Ising model on the 1/5-depleted square lattice, with J₁, J₁′, J₂, J₂′, J₃′ and J₄

The infinite 1/5-depleted square lattice consists of the integer points (x, y) with x + 2y not divisible by 5, with metric R² = x² + y². Each site has a spin σ = ±1, and H = Σ J σᵢσⱼ, counting each pair once, with couplings labelled by symmetry class.

class | R² | example | pairs per site
1 | 1 | (1,0) to (2,0) | 1
1′ | 1 | (0,1) to (1,1) | 1/2
2 | 2 | (1,0) to (0,1), ends share no class-1 neighbours | 1
2′ | 2 | (1,0) to (2,1), ends share 2 class-1 neighbours | 1/2
3′ | 4 | (−1,0) to (1,0), no site at its midpoint | 1/2
4 | 5 | (−1,0) to (1,1) | 1

Bound the ground-state energy per site, E₀, for (J₁, J₁′, J₂, J₂′, J₃′, J₄) = (5, 2, 4, 4, 1, −1), (−3, 1, 1, 1, 1, 2), (−4, −3, 2, 4, 2, −1), (−10, −7, 7, 7, −6, 10) and (−6, 1, 5, −2, −5, 3).

With spatial averages C = ⟨σᵢσⱼ⟩, the energy per site is E = J₁C₁ + (1/2)J₁′C₁′ + J₂C₂ + (1/2)J₂′C₂′ + (1/2)J₃′C₃′ + J₄C₄. An inequality that holds in every state of a small cluster can be averaged over all the cluster's symmetry images. That makes it a linear constraint on these moments in any configuration, periodic or not. Below, a, b, c, … are the values on a cluster's sites, in order, and brackets give the classes of their pairs. Each step adds a constraint that the last optimum violates, and minimizes E again. The steps were picked from a wider search, with the final certificate known.

For (5, 2, 4, 4, 1, −1), E = 5C₁ + C₁′ + 4C₂ + 2C₂′ + (1/2)C₃′ − C₄. Term by term, E ≥ −27/2 at the moments (C₁, C₁′, C₂, C₂′, C₃′, C₄) = (−1, −1, −1, −1, −1, 1).
On the right triangle a (1,0), b (2,0), c (1,1) [ab, ac in class 1; bc in 2′], ⟨(a+b+c)²⟩ = 3 + 4C₁ + 2C₂′ ≥ 1, as the sum is odd, so L₁ = 1 + 2C₁ + C₂′ ≥ 0. It was −2 at the last optimum; now linear programming gives E ≥ −19/2 at (−1, −1, −1, 1, −1, 1).
On the right triangle a (1,0), b (0,1), c (1,1) [ac in 1; bc in 1′; ab in 2], (a+b+c)² ≥ 1 gives L₂ = 1 + C₁ + C₁′ + C₂ ≥ 0. It was −2; now E ≥ −15/2 at (−1, 1, −1, 1, −1, 1).
On (−1,0), (0,1), (1,1) [bc in 1′; ab in 2; ac in 4], (a+b−c)² ≥ 1 gives L₃ = 1 − C₁′ + C₂ − C₄ ≥ 0. It was −2; now E ≥ −13/2 at (0, 0, −1, −1, −1, 0).
On (−1,0), (1,0), (0,1) [ac, bc in 2; ab in 3′], (a+b+c)² ≥ 1 gives L₄ = 1 + 2C₂ + C₃′ ≥ 0. It was −2; now E ≥ −11/2 at (0, −1/2, −1/2, −1, 0, 1).
The certificate is E + 11/2 = (3/2)L₁ + 2L₂ + L₃ + (1/2)L₄ + (1/2)(1 + C₂′), in which no term is negative. From above, a search of periodic cells suggests σ = −1 only where y ≡ 0 mod 2 (8-site cell). Per cell 4 of 8, 2 of 4, 8 of 8, 4 of 4, 0 of 4 and 4 of 8 pairs are antiparallel, and the moments are (0, 0, −1, −1, 1, 0), so E₀ = −11/2.
Relative to the ordering energy (a uniformly random configuration’s energy minus this one’s), 11/2, the gap went 145%, 73%, 36%, 18%, 0, and dropping one constraint reopens it to 55% (L₁), 55% (L₂), 18% (L₃) or 18% (L₄). The simpler choice of σ = −1 only where 2x − y ≡ 1, 4 mod 5 (4-site cell) has moments (−1, 1, −1, 1, 1, −1), so the certificate's nonzero term is 1 + C₂′ = 2, and it lies (1/2)·2 = 1 above the lower bound.

For (−3, 1, 1, 1, 1, 2), E = −3C₁ + (1/2)C₁′ + C₂ + (1/2)C₂′ + (1/2)C₃′ + 2C₄. With L₁ to L₄, E ≥ −13/2 at (1, −1, −1, −1, 1, −1).
On the sites of L₁, (b+c−a)² ≥ 1 gives L₅ = 1 − 2C₁ + C₂′ ≥ 0. It was −2; now E ≥ −11/2 at (1, −1, −1, 1, 1, −1).
On the sites of L₃, (a+b+c)² ≥ 1 gives L₆ = 1 + C₁′ + C₂ + C₄ ≥ 0. It was −2; now E ≥ −5 at (1, 0, 0, 1, −1, −1).
The certificate is E + 5 = (1/4)L₄ + (1/2)L₅ + (1/2)L₆ + 2(1 − C₁) + (1/4)(1 + C₃′) + (3/2)(1 + C₄). Take σ = −1 only where 2x − y ≡ 1, 2, 3, 4 mod 10 (8-site cell). Per cell 0 of 8, 2 of 4, 4 of 8, 0 of 4, 4 of 4 and 8 of 8 pairs are antiparallel, which matches the optimum, so E₀ = −5.
Relative to the ordering energy, 5, the gap went 30%, 10%, 0, and dropping one constraint reopens it to 10% (L₄), 20% (L₅) or 10% (L₆). For general couplings the multipliers are (2J₂ − J₁′)/4 on L₄, J₂′/2 on L₅, J₁′/2 on L₆, −J₁ − J₂′ on (1 − C₁), (J₁′ − 2J₂ + 2J₃′)/4 on (1 + C₃′) and (2J₄ − J₁′)/2 on (1 + C₄). Varying J₂′ alone, the proof holds for 0 ≤ J₂′ ≤ 3.

For (−4, −3, 2, 4, 2, −1), E = −4C₁ − (3/2)C₁′ + 2C₂ + 2C₂′ + C₃′ − C₄. With L₁ to L₆, E ≥ −9/2 at (1, 1, 0, 1, −1, 0).
The certificate is E + 9/2 = L₃ + (1/2)L₄ + 2L₅ + (1/2)(1 − C₁′) + (1/2)(1 + C₃′). Take σ = −1 only where 3x + y ≡ 1, 4, 7, 8 mod 10 (8-site cell). Per cell 4 of 8, 0 of 4, 4 of 8, 4 of 4, 4 of 4 and 4 of 8 pairs are antiparallel, and the moments are (0, 1, 0, −1, −1, 0), so E₀ = −9/2.
Relative to the ordering energy, 9/2, dropping one constraint reopens the gap to 22% (L₃), 22% (L₄) or 89% (L₅). The simpler choice of σ = −1 only where 2x − y ≡ 3, 4 mod 5 (4-site cell) has moments (0, −1, 0, −1, −1, 0), so the certificate's nonzero terms are L₃ = 2 and 1 − C₁′ = 2, and it lies 2 + (1/2)·2 = 3 above the lower bound.

For (−10, −7, 7, 7, −6, 10), E = −10C₁ − (7/2)C₁′ + 7C₂ + (7/2)C₂′ − 3C₃′ + 10C₄. With L₁ to L₆, E ≥ −30 at (1, 1, −1, 1, 1, −1).
On the sites of L₂, (a+b−c)² ≥ 1 gives L₇ = 1 − C₁ − C₁′ + C₂ ≥ 0. It was −2; now E ≥ −87/4 at (0, 1/2, −1/2, −1, 1, −1).
On (−1,0), (1,0), (1,1) [bc in 1; ab in 3′; ac in 4], (a−b+c)² ≥ 1 gives L₈ = 1 − C₁ − C₃′ + C₄ ≥ 0. It was −1; now E ≥ −75/4 at (0, 1/2, −1/2, −1, 0, −1).
On a (1,1), b (0,1), c (1,−1), d (2,0) [ab in 1′; cd in 2; da in 2′; bc in 4], one of a = b, b ≠ c, c ≠ d, d ≠ a must fail. Their failure rates obey (1 − C₁′)/2 + (1 + C₄)/2 + (1 + C₂)/2 + (1 + C₂′)/2 ≥ 1, or L₉ = 2 − C₁′ + C₂ + C₂′ + C₄ ≥ 0. It was −1; now E ≥ −17 at (1/3, 1/3, −1/3, −1/3, −1/3, −1).
On a (1,−1), b (1,0), c (2,0), d (0,1), e (1,1), f (2,1), add these lines, whose means follow the arrows:
  −(bc + be + cf + ef) → −4C₁
  −2de → −2C₁′
  ac + bd → 2C₂
  bf + ce → 2C₂′
  2ad → 2C₄
  df − ae → 0, in a further class 3, with R² = 4
Over 2⁶ states the least sum is −4, so L₁₀ = 2 − 2C₁ − C₁′ + C₂ + C₂′ + C₄ ≥ 0. It was −2/3; now E ≥ −61/4 at (0, 1/2, −1/2, 0, 0, −1).
The certificate is E + 61/4 = (7/4)L₆ + (7/4)L₇ + 3L₈ + (7/8)L₉ + (21/8)L₁₀ + (7/4)(1 + C₄). Take σ = −1 only where 2x − y ≡ 1, 2, 3, 7, 8, 9, 14, 16 mod 20 (16-site cell). Per cell 8 of 16, 2 of 8, 12 of 16, 4 of 8, 4 of 8 and 16 of 16 pairs are antiparallel, which matches the optimum, so E₀ = −61/4.
Relative to the ordering energy, 61/4, the gap went 97%, 43%, 23%, 11%, 0, and dropping one constraint reopens it to 28% (L₈), 3.8% (L₉) or 11% (L₁₀). Dropping just L₆ or L₇ costs nothing. For general couplings the multipliers are (J₁′ + 2J₂)/4 on L₆, (2J₂ − J₁′ − 2J₂′)/4 on L₇, −J₃′/2 on L₈, (4J₁ − J₁′ + 2J₂ + 2J₂′ − 2J₃′)/8 on L₉, (J₁′ + 2J₂′ + 2J₃′ − 4J₁ − 2J₂)/8 on L₁₀ and (2J₃′ + 4J₄ − J₁′ − 2J₂ − 2J₂′)/4 on (1 + C₄). Varying J₄ alone, the proof holds for J₄ ≥ 33/4. Below 33/4 the structure is beaten by σ = −1 only where y ≡ 0 mod 2 (8-site cell), with moments (0, 0, −1, −1, 1, 0).

For (−6, 1, 5, −2, −5, 3), E = −6C₁ + (1/2)C₁′ + 5C₂ − C₂′ − (5/2)C₃′ + 3C₄. With L₁ to L₁₀, E ≥ −12 at (1, −1, −1, 1, 1, 1).
The certificate is E + 12 = (11/4)L₆ + (9/4)L₇ + (1/4)L₈ + (7/2)(1 − C₁) + (1 − C₂′) + (9/4)(1 − C₃′). Take σ = −1 only where 3x + y ≡ 1, 2, 8, 9 mod 10 (8-site cell). Per cell 0 of 8, 4 of 4, 8 of 8, 0 of 4, 0 of 4 and 0 of 8 pairs are antiparallel, which matches the optimum, so E₀ = −12.
Relative to the ordering energy, 12, dropping one constraint reopens the gap to 4.2% (L₈). Dropping just L₆ or L₇ costs nothing. As C₂ = −1 + (1/2)L₆ + (1/2)L₇ − (1/2)L₈ + (1/2)(1 − C₃′), and C₂ ≥ −1 always, any configuration within ε of E₀ has −1 ≤ C₂ ≤ −1 + (2/9)ε.

The searches whose results were kept took 0.3 s.